Three-index conditions on a few orbitals: NiF₆²⁻, (12e, 9o)

The model geometry is Oh, with these bond lengths in Å: each Ni–F 1.78. H is the Coulomb Hamiltonian of 12 electrons in the 9 natural orbitals of a ¹Ag CASSCF/def2-SVP solution, with 36 inner orbitals (9 ag, 2 b₁g, 2 b₂g, 2 b₃g, 7 b₁u, 7 b₂u, 7 b₃u) kept full. This finite model is defined by its integrals in double precision, and its lower bounds say nothing about the continuum.

Orbitals (D2h labels; main atomic weights; outer means beyond the valence shells):
1 (ag): σ(Ni–F); F 2p 96%
2 (b₁g), 3 (b₂g), 4 (b₃g): Ni 3d
5 (ag): σ(Ni–F3, Ni–F6); F3/F6 2p 42%, Ni 3d 37%
6 (ag): σ(Ni–F); Ni 3d 37%, F2/F5 2p 33%
7 (ag): σ*(Ni–F); Ni 3d 60%, F2/F5 2p 20%
8 (ag): σ*(Ni–F3, Ni–F6); Ni 3d 60%, F3/F6 2p 24%
9 (ag): partly outer Ni s

The determinant Φ with occupations |222222000⟩ lies at −2102.5518 hartree. E is H's lowest singlet eigenvalue, in millihartree (mEh) from there, and −E will be called the correlation energy. On which orbitals must T1 and T2′ be imposed to mend the DQG lower bound?

Energy bounds are rounded outwards (lower ones down, upper ones up). The gaps and percentages that follow come from the printed numbers.

⟨H⟩ is linear in the one- and two-electron density matrices (the moments), so its minimum under conditions that every state obeys is a lower bound, here certified in interval arithmetic. The minimizing moments are called the optimum. With annihilators a, occupations n = a†a and their total N, ⟨B†B⟩ ≥ 0 for any linear combination B of monomials aa (D), a†a† (Q) or a†a (G). For aaa (T1) or a†aa (T2), the three-electron terms cancel in ⟨B†B + BB†⟩ ≥ 0. T2′ is ⟨B†B + CC†⟩ ≥ 0, where C is of type a†aa and B adds single annihilators to it. The moments are spin-invariant, and obey the sum rules ⟨X(N − 12)⟩ = ⟨XS_z⟩ = 0 for X = 1 or a†a.

Full CI (714 ¹Ag functions) gives a state Ψ with the leading weights |222222000⟩ 0.887, |222211110⟩ 0.032, |222220200⟩ 0.024, |222202020⟩ 0.024, |222022020⟩ 0.0034, |220222200⟩ 0.0029 and occupations 1.991, 1.989, 1.989, 1.989, 1.903, 1.903, 0.115, 0.115, 0.006. Ψ proves E ≤ −127.769 and is numerically exact, so a lower bound's gap to that is its own slack. DQG gives E ≥ −143.01 in 0.2 s, a gap of 15.241 mEh, or 12% of the correlation energy.

Restricted to k orbitals, T1 and T2′ are matrices with one row for each operator, or k(2k² − k + 1) spin-adapted rows. The DQG optimum, with (uncertified) occupations 1.988, 1.971, 1.971, 1.971, 1.887, 1.887, 0.158, 0.158, 0.010, violates them by over 10⁻⁵ on 16 of the 36 pairs, 74 of the 84 triples and 126 of the 126 quadruples of orbitals. An eigenvalue is the least value of a condition's mean square over B with coefficients of norm 1. Each line below adds the conditions on one of the most violated sets to DQG, or on all sets of a size at once, as separate matrices.
orbitals | rows | lowest eigenvalue | E ≥ | DQG gap closed
{6,8} | 14 | −0.0028 | −143.01 | 0%
{5,7} | 14 | −0.0028 | −143.01 | 0%
{4,5,8} | 48 | −0.0071 | −142.84 | 1.1%
{5,7,9} | 48 | −0.0053 | −142.93 | 0.5%
{5,7,8} | 48 | −0.0051 | −142.95 | 0.4%
{4,5,7,8} | 116 | −0.014 | −142.61 | 2.6%
{5,6,7,8} | 116 | −0.013 | −141.97 | 6.8%
{3,6,7,8} | 116 | −0.0096 | −142.80 | 1.4%
{3,4,5,8} | 116 | −0.0091 | −142.79 | 1.4%
all pairs | 504 | – | −142.99 | 0.1%
all triples | 4032 | – | −142.05 | 6.3%

Now grow the best of those quadruples, 5 [σ(Ni–F3, Ni–F6)], 6 [σ(Ni–F)], 7 [σ*(Ni–F)] and 8 [σ*(Ni–F3, Ni–F6)], by adding each time the orbital that exposes the lowest eigenvalue. The DQG optimum violates T2′ on the set. Take B₁ = a†₈↓a₇↑a₅↑ and B₂ = a†₅↓a₆↑a₅↑ (braces are anticommutators).
rounded mean of | Ψ | DQG
{B₁†, B₁} = n₅↑n₇↑(1−n₈↓) + (1−n₅↑)(1−n₇↑)n₈↓ = n₈↓ + n₅↑n₇↑ − n₅↑n₈↓ − n₇↑n₈↓ | 0.0591 | 0.0591
{B₂†, B₂} = n₅↑(1−n₅↓)n₆↑ + (1−n₅↑)n₅↓(1−n₆↑) | 0.0126 | 0.0073
{B₁†, B₂} = [n₅↑ + (1−n₅↑)]a†₅↓a†₇↑a₈↓a₆↑ = a†₅↓a†₇↑a₈↓a₆↑ | 0.0229 | 0.0241
In the last column the cross term's size exceeds the Cauchy–Schwarz limit √(0.0591×0.0073) = 0.0208. For B = B₁ − 2B₂, ⟨B†B + BB†⟩ = 0.0591 + 4×0.0073 − 4×0.0241 = −0.0081, against 0.0179 in Ψ. With 116 rows on {5,6,7,8} (0.3 s), E ≥ −141.97: 6.8% of the DQG gap is closed.

Adding orbital 1, 2, 3, 4 or 9 would expose an eigenvalue of −0.0044, −0.013, −0.013, −0.013 or −0.012, so 2 [Ni 3d] is next. The previous optimum violates T2′ on the enlarged set. For B = a†₂↓a₆↓a₂↑, {B†, B} = n₂↑(1−n₂↓)n₆↓ + (1−n₂↑)n₂↓(1−n₆↓) = n₂↓ − n₂↑n₂↓ + n₂↑n₆↓ − n₂↓n₆↓ has the mean 0.0002 in Ψ, but −0.0003 in that optimum. With 230 rows on {2,5,6,7,8} (0.4 s), E ≥ −141.13: 12% of the DQG gap is closed.

Adding orbital 1, 3, 4 or 9 would expose an eigenvalue of −0.0038, −0.015, −0.015 or −0.010, so 3 [Ni 3d] is next. The previous optimum violates T2′ on the enlarged set. For B = a†₃↓a₆↓a₃↑, {B†, B} = n₃↑(1−n₃↓)n₆↓ + (1−n₃↑)n₃↓(1−n₆↓) = n₃↓ − n₃↑n₃↓ + n₃↑n₆↓ − n₃↓n₆↓ has the mean 0.0002 in Ψ, but −0.0007 in that optimum. With 402 rows on {2,3,5,6,7,8} (0.5 s), E ≥ −140.13: 19% of the DQG gap is closed.

Adding orbital 1, 4 or 9 would expose an eigenvalue of −0.0040, −0.012 or −0.0098, so 4 [Ni 3d] is next. The previous optimum violates T2′ on the enlarged set. Take B₁ = a†₈↓a₆↑a₄↑, B₂ = a†₄↓a₇↑a₅↑ and B₃ = a†₅↓a₇↑a₄↑, with {B₁†, B₂} = 0.
rounded mean of | Ψ | optimum
{B₁†, B₁} = n₄↑n₆↑(1−n₈↓) + (1−n₄↑)(1−n₆↑)n₈↓ = n₈↓ + n₄↑n₆↑ − n₄↑n₈↓ − n₆↑n₈↓ | 0.9086 | 0.8918
{B₂†, B₂} = (1−n₄↓)n₅↑n₇↑ + n₄↓(1−n₅↑)(1−n₇↑) | 0.0396 | 0.0510
{B₃†, B₃} = n₄↑(1−n₅↓)n₇↑ + (1−n₄↑)n₅↓(1−n₇↑) | 0.0188 | 0.0157
{B₁†, B₃} = [n₄↑ + (1−n₄↑)]a†₅↓a†₆↑a₈↓a₇↑ = a†₅↓a†₆↑a₈↓a₇↑ | −0.0968 | −0.1057
{B₂†, B₃} = −[n₇↑ + (1−n₇↑)]a†₅↑a†₅↓a₄↓a₄↑ = −a†₅↑a†₅↓a₄↓a₄↑ | −0.0091 | −0.0166
For B = B₁ + 2B₂ + 7B₃, the last column gives ⟨B†B + BB†⟩ = 0.8918 + 4×0.0510 + 49×0.0157 − 14×0.1057 − 28×0.0166 = −0.0795, against 0.3782 in Ψ. With 644 rows on {2,3,4,5,6,7,8} (0.8 s), E ≥ −138.32: 31% of the DQG gap is closed.

Adding orbital 1 or 9 would expose an eigenvalue of −0.0046 or −0.0076, so 9 [partly outer Ni s] is next. The previous optimum violates T2′ on the enlarged set. Take B₁ = a†₇↓a₈↑a₇↑, B₂ = a†₅↓a₈↑a₅↑ and B₃ = a†₉↓a₉↑a₈↑.
rounded mean of | Ψ | optimum
{B₁†, B₁} = n₇↑(1−n₇↓)n₈↑ + (1−n₇↑)n₇↓(1−n₈↑) = n₇↓ − n₇↑n₇↓ + n₇↑n₈↑ − n₇↓n₈↑ | 0.0125 | 0.0130
{B₂†, B₂} = n₅↑(1−n₅↓)n₈↑ + (1−n₅↑)n₅↓(1−n₈↑) | 0.0040 | 0.0048
{B₃†, B₃} = n₈↑n₉↑(1−n₉↓) + (1−n₈↑)(1−n₉↑)n₉↓ | 0.0015 | 0.0007
{B₁†, B₂} = [n₈↑ + (1−n₈↑)]a†₅↓a†₇↑a₇↓a₅↑ = a†₅↓a†₇↑a₇↓a₅↑ | 0.0046 | 0.0054
{B₁†, B₃} = −[n₈↑ + (1−n₈↑)]a†₇↑a†₉↓a₉↑a₇↓ = −a†₇↑a†₉↓a₉↑a₇↓ | 0.0013 | 0.0024
{B₂†, B₃} = −[n₈↑ + (1−n₈↑)]a†₅↑a†₉↓a₉↑a₅↓ = −a†₅↑a†₉↓a₉↑a₅↓ | −0.0002 | −0.0010
For B = B₁ − B₂ − 2B₃, the last column gives ⟨B†B + BB†⟩ = 0.0130 + 0.0048 + 4×0.0007 − 2×0.0054 − 4×0.0024 − 4×0.0010 = −0.0038, against 0.0073 in Ψ. With 968 rows on {2,3,4,5,6,7,8,9} (2.0 s), E ≥ −135.94: 46% of the DQG gap is closed.

Orbital 1 [σ(Ni–F)] comes last. The previous optimum violates T1 on the enlarged set. Take B₁ = a₉↑a₅↓a₅↑, B₂ = a₉↑a₆↓a₆↑ and B₃ = a₉↑a₁↓a₁↑.
rounded mean of | Ψ | optimum
{B₁†, B₁} = n₅↑n₅↓n₉↑ + (1−n₅↑)(1−n₅↓)(1−n₉↑) = 1 − n₅↑ − n₅↓ − n₉↑ + n₅↑n₅↓ + n₅↑n₉↑ + n₅↓n₉↑ | 0.0299 | 0.0317
{B₂†, B₂} = n₆↑n₆↓n₉↑ + (1−n₆↑)(1−n₆↓)(1−n₉↑) | 0.0299 | 0.0317
{B₃†, B₃} = n₁↑n₁↓n₉↑ + (1−n₁↑)(1−n₁↓)(1−n₉↑) | 0.0017 | 0.0013
{B₁†, B₂} = [n₉↑ + (1−n₉↑)]a†₅↑a†₅↓a₆↓a₆↑ = a†₅↑a†₅↓a₆↓a₆↑ | 0.0064 | 0.0063
{B₁†, B₃} = [n₉↑ + (1−n₉↑)]a†₅↑a†₅↓a₁↓a₁↑ = a†₅↑a†₅↓a₁↓a₁↑ | 0.0041 | 0.0072
{B₂†, B₃} = [n₉↑ + (1−n₉↑)]a†₆↑a†₆↓a₁↓a₁↑ = a†₆↑a†₆↓a₁↓a₁↑ | 0.0041 | 0.0072
For B = B₁ + B₂ − 4B₃, the last column gives ⟨B†B + BB†⟩ = 0.0317 + 0.0317 + 16×0.0013 + 2×0.0063 − 8×0.0072 − 8×0.0072 = −0.0184, against 0.0342 in Ψ. With 1,386 rows on {1,2,3,4,5,6,7,8,9} (4.1 s), E ≥ −129.645: 88% of the DQG gap is closed, and 1.876 mEh (1.5% of the correlation energy) is left.

Leaving one orbital out loses part of the full gain, from DQG to T1 and T2′ on all orbitals:
orbital | occupation in Ψ | E ≥ | share of the full gain lost
1 [σ(Ni–F)] | 1.991 | −135.94 | 47%
2 [Ni 3d] | 1.989 | −134.70 | 38%
3 [Ni 3d] | 1.989 | −134.70 | 38%
4 [Ni 3d] | 1.989 | −134.70 | 38%
5 [σ(Ni–F3, Ni–F6)] | 1.903 | −140.08 | 78%
6 [σ(Ni–F)] | 1.903 | −139.76 | 76%
7 [σ*(Ni–F)] | 0.115 | −140.18 | 79%
8 [σ*(Ni–F3, Ni–F6)] | 0.115 | −140.69 | 83%
9 [partly outer Ni s] | 0.006 | −135.37 | 43%

So 8 of the 9 orbitals, with 70% of the rows, bring 53% of what all 9 gain.